Cutting planes from counting electrons and coupling spins: 5 electrons in 6 orbitals of H₂B···H···CH₂CH₃ with H1 1.28 Å from B and 1.49 Å from C5

The reacting complex H₂B···H···CH₂CH₃, with H1 1.28 Å from B and 1.49 Å from C5, in a straight line. Bond lengths in Å: B–H4 1.16. We keep 5 electrons in 6 localized ROHF/6-31G orbitals of the doublet, and freeze the other 20. Filled in the mean field: 1 = σ(B–H1–C5), 2 = σ(B–H4). Half filled: 3 = sp(B) − sp(C5). Empty: 4 = p(B), 5 = σ*(B–H4), 6 = σ*(H1–B).

H = Σ h_pq E_pq + ½ Σ (pq|rs)(E_pq E_rs − δ_qr E_ps), where E_pq = a_p†a_q + b_p†b_q, and a and b annihilate up and down electrons. Our bounds are for this finite model, defined by these rounded integrals, with h_pq = h_qp, (pq|rs) = (qp|rs) = (rs|pq) and all others zero. Repulsion integrals under 10 were replaced by their mean field. All energies are in millihartree.
h11 = −2136, h22 = −2042, h33 = −1467, h44 = −1620, h55 = −1234, h66 = −1263, h12 = −76, h13 = −112, h15 = −49, h16 = −82, h23 = −34, h25 = −90, h26 = 52, h35 = −40, h36 = 169, h56 = 54
(11|11) = 576, (11|22) = 306, (11|33) = 393, (11|44) = 371, (11|55) = 328, (11|66) = 565, (22|22) = 630, (22|33) = 224, (22|44) = 408, (22|55) = 587, (22|66) = 327, (33|33) = 484, (33|44) = 256, (33|55) = 234, (33|66) = 396, (44|44) = 481, (44|55) = 416, (44|66) = 381, (55|55) = 590, (55|66) = 346, (66|66) = 595
(13|13) = 82, (14|14) = 26, (15|15) = 15, (16|16) = 128, (24|24) = 35, (25|25) = 140, (26|26) = 15, (34|34) = 11, (36|36) = 66, (45|45) = 28, (46|46) = 22, (56|56) = 16
(11|13) = 47, (11|16) = 101, (11|23) = 18, (11|25) = 58, (11|26) = −26, (11|36) = −25, (11|56) = −11, (22|12) = 11, (22|13) = 68, (22|15) = 25, (22|16) = −41, (22|23) = −22, (22|25) = −56, (22|35) = 24, (22|36) = −69, (22|56) = −10, (33|13) = −70, (33|16) = 23, (33|23) = 21, (33|25) = 30, (33|36) = 72, (44|12) = 13, (44|13) = 82, (44|16) = −41, (44|25) = 72, (44|26) = −11, (44|36) = −77, (55|13) = 74, (55|15) = 16, (55|16) = −42, (55|23) = −21, (55|25) = −58, (55|35) = 19, (55|36) = −73, (66|13) = 38, (66|16) = 114, (66|23) = 14, (66|25) = 61, (66|26) = −22, (66|36) = −21
(12|26) = −10, (13|16) = −19, (13|25) = 20, (13|36) = −63, (14|24) = 16, (14|34) = 16, (14|45) = 12, (14|46) = −21, (15|35) = 11, (15|56) = −12, (16|25) = −12, (16|36) = 21, (23|25) = 13, (24|45) = 28, (24|46) = −14, (25|35) = −14, (25|36) = −18, (26|56) = 12, (34|46) = −15, (35|56) = −10, (45|46) = −12

How far can a lower bound on the energy E of the lowest doublet be raised by linear inequalities that can be derived by hand, with no new matrix conditions? The variational 2-RDM (two-electron reduced density matrix) lower bound, or bootstrap, is a semidefinite program. Its unknowns are the one- and two-body moments (expectation values), and it minimizes ⟨H⟩ under conditions that the true state meets. The moments that it finds, the minimizer, need not be those of any state. They can be taken real, and averaged over spin rotations and the changes of orbitals' signs that leave H unchanged. For an open shell, averaging over rotations makes the program smaller but the bound weaker. We start with the sum rules ⟨N⟩ = 5, ⟨E_pq N⟩ = 5⟨E_pq⟩ and ⟨S²⟩ = ¾, and with ⟨O†O⟩ ≥ 0 for every O that removes two electrons (the P condition), adds two (Q) or moves one (G). At each step we try several further conditions, and keep the cheapest that gains at least half as much as the best.

For orbital 1, say, n1 = E11, m1 = 2 − n1, q1 = n1 − 1, S1 is its spin, and z1, s1 and d1 project on zero, single and double occupation. A configuration lists the number of electrons in each orbital. The upper bound comes from a truncated configuration-interaction (CI) trial state, here CISD (up to two electrons moved from 221000), at −6273.505. Its main configurations, with their weights rounded down, are 221000 97.5%, 121001 0.79%, 201020 0.66%, 021002 0.51%, 201200 0.09%, 111200 0.05%. We build several such states with the help of full CI, which is affordable here, and pick one with a small error. Full CI also guides the search, by showing how much is left to gain. Numbers are computed in floating point unless they are called proved. Proved bounds are rounded outwards. Unproved energies and gains can be off by 1 in their last digit, as we round them so that they add up. Working uses the printed numbers, an expectation value given without working uses the unrounded moments, and a 0 may be a small number rounded.

Step 1. P, Q and G give −6280.761, which leaves a gap of 7.256. We show a few of the moments, rounded, in units of 10⁻⁴. We mostly pick ones that differ a lot from the trial state's, or that a test below depends on.
moment | meaning | trial state | minimizer
n4 | electrons in p(B) | 49 | 316
q3 | excess electrons in orbital 3 | −2 | −182
z1 | σ(B–H1–C5) empty | 59 | 123
m1n4 | holes in σ(B–H1–C5) times electrons in p(B) | 41 | 249
q3n4 | excess electrons in orbital 3 times electrons in p(B) | −9 | −213
S4·S6 | spin correlation of p(B) and σ*(H1–B) | 0 | 33
E31 | an electron from σ(B–H1–C5) to orbital 3 | −261 | −491
Against the trial state, the minimizer changes the terms of H that move no electrons by +14.61. Among the others, it saves most on moving an electron from σ(B–H1–C5) to orbital 3 (−4.56), then an electron from σ(B–H1–C5) to σ*(H1–B) (−4.49), then a pair from σ(B–H1–C5) to σ*(H1–B) (−3.05).

To find the numbered tests, we scan thousands of simple inequalities at the minimizer, and pick a few that it breaks, favouring short ones with a large estimated gain. For contrast, we sometimes add one that it meets.

(1) An odd number of electrons in σ(B–H1–C5), orbital 3, p(B) and σ*(H1–B) leaves a net spin. With Y = m1 − q3 − n4 − n6 and T = S1 + S3 − S4 + S6, Y + 2Tz is odd, so its square is at least 1, and averaging over rotations gives 3Y² + 4T² ≥ 3.
⟨Y²⟩ = ⟨1 + m1 + n4 + n6 + 2 z1 − s3 + 2 d4 + 2 d6 − 2 m1q3 − 2 m1n4 − 2 m1n6 + 2 q3n4 + 2 q3n6 + 2 n4n6⟩ = 10000 + 297 + 316 + 228 + 2(123) − 9796 + 2(89) + 2(84) − 2(16) − 2(249) − 2(434) + 2(−213) + 2(−19) + 2(166) = 107
⟨T²⟩ = ⟨¾ s1 + ¾ s3 + ¾ s4 + ¾ s6 + 2 S1·S3 − 2 S1·S4 + 2 S1·S6 − 2 S3·S4 + 2 S3·S6 − 2 S4·S6⟩ = ¾(51) + ¾(9796) + ¾(138) + ¾(59) + 2(−125) − 2(9) + 2(2) − 2(8) + 2(−53) − 2(33) = 7081
⟨3Y² + 4T² − 3⟩ = 3(107) + 4(7081) − 30000 = −1355, which is impossible. The trial state gives 155.

(2) The spin of orbital 3 can couple to σ(B–H1–C5) only while that holds one electron, and S1·S3 is −¾ in a singlet and ¼ in a triplet. So S1·S3 ≥ −¾ s1.
⟨¾ s1 + S1·S3⟩ = ¾(51) + (−125) ≈ −87, which is impossible. The trial state gives 35. Mixing in 87/122 ≈ 71% of the trial state would repair it, so alone it can close at most that much of the gap.

(3) Let T = S2 + S4, the spin of σ(B–H4) and p(B), and R = S − T. They must couple to spin ½, so T·S = ½(S² + T² − R²) is 0 if T² = 0, and otherwise has these ranges: T² = ¾, −¼ to ¾; T² = 2, −½ to 1. So T² − T·S ≥ 0.
⟨T·R⟩ = ⟨S1·S2 + S2·S3 + S2·S5 + S2·S6 + S1·S4 + S3·S4 + S4·S5 + S4·S6⟩ = 8 + 16 + (−3) + 9 + 9 + 8 + 8 + 33 = 88
With T·S = T² + T·R, ⟨T² − T·S⟩ = ⟨−T·R⟩ = −88, which is impossible. The trial state gives 7.8.

A triangle inequality says that the probabilities of an occupation pattern on three spin orbitals and of its opposite have a nonnegative sum.
A condition's cost is its number of Lagrange multipliers: one for an equation or inequality, and r(r + 1)/2 for each spin block with r rows, which makes 2034 for P, Q and G. Its gain is the rise in the bound when we add it and solve again.
condition | cost | gain
(1) alone | 1 | 0.742
(2) alone | 1 | 0.503
(3) alone | 1 | 0.453
(1), (2) and (3) | 3 | 0.842
(3) for every choice of orbitals | 15 | 1.465
(2) for every choice of orbitals | 30 | 0.595
all triangle inequalities | 440 | 1.580
We keep (1), (2) and (3), and the gap falls to 6.414.

Step 2.
moment | meaning | trial state | minimizer
n4 | electrons in p(B) | 49 | 304
q3 | excess electrons in orbital 3 | −2 | −147
m1n6 | holes in σ(B–H1–C5) times electrons in σ*(H1–B) | 294 | 418
S3·S5 | spin correlation of orbital 3 and σ*(B–H4) | 0 | 37
E31 | an electron from σ(B–H1–C5) to orbital 3 | −261 | −476

(4) An odd number of electrons in orbital 3 leaves a net spin. With Y = q3 and T = S3 − 2 S5, Y + 2Tz is odd, so 3Y² + 4T² ≥ 3.
⟨Y²⟩ = ⟨1 − s3⟩ = 10000 − 9826 = 174
⟨T²⟩ = ⟨¾ s3 + 3 s5 − 4 S3·S5⟩ = ¾(9826) + 3(10) − 4(37) = 7251.5
⟨3Y² + 4T² − 3⟩ = 3(174) + 4(7251.5) − 30000 = −472, which is impossible. The trial state gives 86. So alone it can close at most 472/558 ≈ 85% of the gap.

(5) While σ*(B–H4) holds one electron, the other orbitals have spin 0 or 1, to make ½ in all. Then S5·S = ½(S² + S5² − (S − S5)²) is ¾ or −¼. So S5·S ≤ ¾ s5.
⟨S5·S⟩ = ⟨¾ s5 + S1·S5 + S2·S5 + S3·S5 + S4·S5 + S5·S6⟩ = ¾(10) + (−4) + (−3) + 37 + 4 + 5 = 46.5
⟨¾ s5 − S5·S⟩ = ¾(10) − 46.5 = −39, which is impossible. The trial state gives 4.

(6) X = m1 − q3 − n6, or 3 less the electrons in σ(B–H1–C5), orbital 3 and σ*(H1–B), takes integer values, so X² ≥ X.
⟨X⟩ = ⟨m1 − q3 − n6⟩ = 308 − (−147) − 216 = 239
⟨X²⟩ = ⟨1 + m1 + n6 + 2 z1 − s3 + 2 d6 − 2 m1q3 − 2 m1n6 + 2 q3n6⟩ = 10000 + 308 + 216 + 2(109) − 9826 + 2(79) − 2(13) − 2(418) + 2(−20) = 172
⟨½X(X − 1)⟩ = ½(172) − ½(239) = −33.5, which is impossible. The trial state gives 13. So alone it can close at most 33.5/46.5 ≈ 72% of the gap.

condition | cost | gain
(4) alone | 1 | 0.119
(5) alone | 1 | 0.160
(6) alone | 1 | 0.176
(5) for every choice of orbitals | 6 | 0.491
(6) for every choice of orbitals | 20 | 0.176
(4) for every choice of orbitals | 30 | 0.119
all triangle inequalities | 440 | 0.890
We keep (5) for every choice of orbitals, and the gap falls to 5.923.

Step 3.
moment | meaning | trial state | minimizer
n4 | electrons in p(B) | 49 | 299
m1n6 | holes in σ(B–H1–C5) times electrons in σ*(H1–B) | 294 | 411
m2n4 | holes in σ(B–H4) times electrons in p(B) | 49 | 244
S3·S5 | spin correlation of orbital 3 and σ*(B–H4) | 0 | 23
E61² | a pair from σ(B–H1–C5) to σ*(H1–B) | −1418 | −1691

(7) An odd number of electrons in σ(B–H4), p(B) and σ*(B–H4) leaves a net spin. With Y = m2 − n4 − n5 + 1 and T = S2 + S4 + S5, Y + 2Tz is odd, so 3Y² + 4T² ≥ 3.
⟨Y²⟩ = ⟨1 + 3 m2 − n4 − n5 + 2 z2 + 2 d4 + 2 d5 − 2 m2n4 − 2 m2n5 + 2 n4n5⟩ = 10000 + 3(241) − 299 − 175 + 2(102) + 2(77) + 2(83) − 2(244) − 2(338) + 2(42) = 9693
⟨T²⟩ = ⟨¾ s2 + ¾ s4 + ¾ s5 + 2 S2·S4 + 2 S2·S5 + 2 S4·S5⟩ = ¾(36) + ¾(145) + ¾(10) + 2(0) + 2(−6) + 2(−9) ≈ 113
⟨3Y² + 4T² − 3⟩ = 3(9693) + 4(113) − 30000 = −469, which is impossible. The trial state gives 31.

(8) X = m1 − n6, or 2 less the electrons in σ(B–H1–C5) and σ*(H1–B), takes integer values, so X² ≥ X.
⟨X⟩ = ⟨m1 − n6⟩ = 307 − 212 = 95
⟨X²⟩ = ⟨m1 + n6 + 2 z1 + 2 d6 − 2 m1n6⟩ = 307 + 212 + 2(105) + 2(79) − 2(411) = 65
⟨½X(X − 1)⟩ = ½(65) − ½(95) = −15, which is impossible. The trial state gives 12.5. So alone it can close at most 15/27.5 ≈ 55% of the gap.

(9) Let T = S2 + S4 + S5, the spin of σ(B–H4), p(B) and σ*(B–H4), and R = S − T. They must couple to spin ½, so T·S = ½(S² + T² − R²) is 0 if T² = 0, and otherwise has these ranges: T² = ¾, −¼ to ¾; T² = 2, −½ to 1; T² = 15/4, −¾ to 5/4. So T² − T·S ≥ 0.
⟨T·R⟩ = ⟨S1·S2 + S2·S3 + S2·S6 + S1·S4 + S3·S4 + S4·S6 + S1·S5 + S3·S5 + S5·S6⟩ = 14 + (−11) + 3 + 8 + (−16) + 17 + (−7) + 23 + (−1) = 30
With T·S = T² + T·R, ⟨T² − T·S⟩ = ⟨−T·R⟩ = −30, which is impossible. The trial state gives 4.3.

condition | cost | gain
(7) alone | 1 | 0.379
(8) alone | 1 | 0.070
(9) alone | 1 | 0.154
(7), (8) and (9) | 3 | 0.447
(9) for every choice of orbitals | 10 | 0.154
(8) for every choice of orbitals | 15 | 0.070
(7) for every choice of orbitals | 20 | 0.443
(6) for every choice of orbitals | 20 | 0.226
all triangle inequalities | 440 | 0.494
We keep (7) alone, and the gap falls to 5.544.

Step 4.
moment | meaning | trial state | minimizer
n4 | electrons in p(B) | 49 | 293
q3 | excess electrons in orbital 3 | −2 | −116
m1n6 | holes in σ(B–H1–C5) times electrons in σ*(H1–B) | 294 | 412
S1·S6 | spin correlation of σ(B–H1–C5) and σ*(H1–B) | 19 | 0
E61² | a pair from σ(B–H1–C5) to σ*(H1–B) | −1418 | −1694
Against the trial state, the minimizer changes the terms of H that move no electrons by +11.68. Among the others, it saves most on moving a pair from σ(B–H1–C5) to σ*(H1–B) (−3.53), then an electron from σ(B–H1–C5) to orbital 3 (−2.55), then an electron from σ(B–H1–C5) to σ*(H1–B) (−2.35).

(10) Let T = S1 + S3 + S6, the spin of σ(B–H1–C5), orbital 3 and σ*(H1–B), and X = s3 − s1 − s6. If just 3 is singly occupied, X = 1 and a spin is left over, so T² ≥ ¾. Otherwise X ≤ 0. So T² ≥ ¾X.
⟨T² − ¾X⟩ = ⟨(3/2) s1 + (3/2) s6 + 2 S1·S3 + 2 S1·S6 + 2 S3·S6⟩ = (3/2)(82) + (3/2)(49) + 2(−55) + 2(0) + 2(−35) = 16.5, so it holds. The trial state gives 158.

(11) An odd number of electrons in σ(B–H1–C5), orbital 3 and σ*(H1–B) leaves a net spin. With Y = m1 − q3 − n6 and T = S1 + S3 + S6, Y + 2Tz is odd, so 3Y² + 4T² ≥ 3.
⟨Y²⟩ = ⟨1 + m1 + n6 + 2 z1 − s3 + 2 d6 − 2 m1q3 − 2 m1n6 + 2 q3n6⟩ = 10000 + 292 + 213 + 2(105) − 9856 + 2(82) − 2(7) − 2(412) + 2(−12) = 161
⟨T²⟩ = ⟨¾ s1 + ¾ s3 + ¾ s6 + 2 S1·S3 + 2 S1·S6 + 2 S3·S6⟩ = ¾(82) + ¾(9856) + ¾(49) + 2(−55) + 2(0) + 2(−35) ≈ 7310
⟨3Y² + 4T² − 3⟩ = 3(161) + 4(7310) − 30000 = −277, which is impossible. The trial state gives 159. So alone it can close at most 277/436 ≈ 64% of the gap.

condition | cost | gain
(11) alone | 1 | 0.064
(11) for every choice of orbitals | 20 | 0.064
(6) for every choice of orbitals | 20 | 0.041
(10) for every choice of orbitals | 60 | 0.000
all triangle inequalities | 440 | 0.115
We keep (11) alone, and the gap falls to 5.480.

Step 5.
moment | meaning | trial state | minimizer
n4 | electrons in p(B) | 49 | 244
q3 | excess electrons in orbital 3 | −2 | −81
m2n4 | holes in σ(B–H4) times electrons in p(B) | 49 | 221
S1·S2 | spin correlation of σ(B–H1–C5) and σ(B–H4) | −4 | 10
E61² | a pair from σ(B–H1–C5) to σ*(H1–B) | −1418 | −1703

(12) An odd number of electrons in σ(B–H4), p(B) and σ*(B–H4) leaves a net spin. With Y = m2 − n4 − n5 + 1 and T = S2 − S4 + S5, Y + 2Tz is odd, so 3Y² + 4T² ≥ 3.
⟨Y²⟩ = ⟨1 + 3 m2 − n4 − n5 + 2 z2 + 2 d4 + 2 d5 − 2 m2n4 − 2 m2n5 + 2 n4n5⟩ = 10000 + 3(251) − 244 − 172 + 2(97) + 2(74) + 2(80) − 2(221) − 2(332) + 2(45) = 9823
⟨T²⟩ = ⟨¾ s2 + ¾ s4 + ¾ s5 − 2 S2·S4 + 2 S2·S5 − 2 S4·S5⟩ = ¾(58) + ¾(96) + ¾(12) − 2(6) + 2(−6) − 2(5) = 90.5
⟨3Y² + 4T² − 3⟩ = 3(9823) + 4(90.5) − 30000 = −169, which is impossible. The trial state gives 31. So alone it can close at most 169/200 ≈ 84% of the gap.

(13) Let T = S2 + S5, the spin of σ(B–H4) and σ*(B–H4), and R = S − T. They must couple to spin ½, so T·S = ½(S² + T² − R²) is 0 if T² = 0, and otherwise has these ranges: T² = ¾, −¼ to ¾; T² = 2, −½ to 1. So T² − T·S ≥ 0.
⟨T·R⟩ = ⟨S1·S2 + S2·S3 + S2·S4 + S2·S6 + S1·S5 + S3·S5 + S4·S5 + S5·S6⟩ = 10 + (−17) + 6 + 7 + (−6) + 13 + 5 + (−5) = 13
With T·S = T² + T·R, ⟨T² − T·S⟩ = ⟨−T·R⟩ = −13, which is impossible. The trial state gives 4.3. So alone it can close at most 13/17.3 ≈ 75% of the gap.

condition | cost | gain
(12) alone | 1 | 0.036
(13) alone | 1 | 0.090
(12) and (13) | 2 | 0.100
(13) for every choice of orbitals | 15 | 0.090
(6) for every choice of orbitals | 20 | 0.007
(12) for every choice of orbitals | 60 | 0.036
all triangle inequalities | 440 | 0.051
We keep (13) alone, and the gap falls to 5.390.

Erdahl's T1 condition is ⟨O†O + OO†⟩ ≥ 0 for any sum O of products of three annihilators. The three-body terms cancel. T2 is like T1, but for products of a creator followed by two annihilators. T2′ extends T2 by letting each of its two squares add its own single annihilators, on any of the same orbitals, to O.
These five additions cost 12, and close 26% of the gap. Leaving out each addition in turn would lose 0.000, 0.433, 0.391, 0.063 and 0.090. So (1), (2) and (3) could now be dropped. For comparison, P, Q and G would leave 2.719 with all of T1 at a cost of 2695, or 0.558 with all of T2′ at a cost of 30201. On top of all of T2′, our inequalities would still gain 0.004, so it doesn't imply them all.

For the member of the multiplet with Sz = S, which S₊ annihilates, instead of the average over rotations, P, Q and G alone would cost 5772 and leave an energy gap of 2.625.

For the conditions that we kept, the Lagrange multipliers write H as a constant plus terms with nonnegative expectation values (a sum-of-squares certificate, too long to print). Rounding them and the trial state, checking in exact arithmetic and rounding the result outwards proves −6278.896 ≤ E ≤ −6273.505.
Evaluating the certificate in the trial state shows where the remaining gap is, rounded so as to add up: 1.436 in P, 0.476 in Q, 3.309 in G, 0.005 in (5) for every choice of orbitals, 0.040 in (7), 0.073 in (11) and 0.051 in (13). The other condition has under 0.001. Full CI gives −6273.957, so 0.452 of the gap is the trial state's own error.